Onsager's bound for 81 line charges in a round harmonic trap

81 classical line charges (or point vortices) move in a plane: 15 of kind A (charge q = 1, stiffness s = 1), 6 of kind B (charge q = 1, stiffness s = 3), 10 of kind C (charge q = 1, stiffness s = 4) and 50 of kind D (charge q = 2, stiffness s = 6). A pair at distance r has the energy −qq′ ln r, and the trap gives each particle qsρ²/2, where ρ is its distance from the centre. A charge 10 of the same sign is fixed at the centre. Enclose the lowest energy E₀.

Bounds are rounded outwards (lower ones down, upper ones up). Percentage gaps come from the printed bounds.

Onsager's idea is to smear each charge over a disc of radius a. By Newton's theorem that can only lower the repulsions, and it adds the self-energy q²(1/8 − ½ ln a). The result is a charged fluid, whose energy is convex in its density, so it can't lie below the fluid's equilibrium.

The fluid. A layer that encloses the charge y balances at ρ² = y/s, and adds (y/2)(1 − ln(y/s)) per unit charge, whose integral is y²(3/8 − ¼ ln(y/s)). Stiffer kinds lie inside, with empty gaps between them.
kind | y | ρ | energy
D | 10 to 110 | 1.291 to 4.282 | −4286.11
C | 110 to 120 | 5.244 to 5.477 | −1356.40
B | 120 to 126 | 6.325 to 6.481 | −1001.34
A | 126 to 141 | 11.225 to 11.874 | −3899.50
The total is −10543.35.

Smearing also raises a particle's trap energy by (1/4)qsa². The two costs are least at a² = q/s, when the disc has the fluid's density, and then total q²(3/8 − ½ ln a). The table uses the unrounded a.
kind | a | cost each | cost in all
A | 1 | 0.375 | 5.63
B | 0.5774 | 0.64965 | 3.90
C | 0.5 | 0.72157 | 7.22
D | 0.5774 | 2.59861 | 129.93
Subtracting 146.68 gives E₀ ≥ −10690.1.

The best of 300 numerical descents gives −10690.1 ≤ E₀ ≤ −10678.3. Its particles lie at these ρ:
kind | fluid | crystal | 2a | median distance to the nearest particle of any kind
A | 11.22–11.87 | 15 at 11.53–11.54 | 2.00 | 4.68
B | 6.32–6.48 | 6 at 6.33 | 1.15 | 2.45
C | 5.24–5.48 | 10 at 5.37–5.38 | 1.00 | 1.62
D | 1.29–4.28 | 11 at 1.81–1.85, 17 at 2.78–2.92, 22 at 3.77–3.84 | 1.15 | 1.02

Overlapping discs account for 0.9% of the gap (uncertified, from unrounded values): 91 DD pairs within 1.15, the closest at 1.00. The rest is the smeared crystal's energy above the fluid's. Relative to Σq² = 231, the gap is 5.1%. Other shapes, each at its best size, do no better:
smearing | lower bound | gap
hollow rings | −10701.2 | 9.9%
Gaussian clouds | −10694.5 | 7.0%
discs of one radius, 0.586 | −10691.8 | 5.8%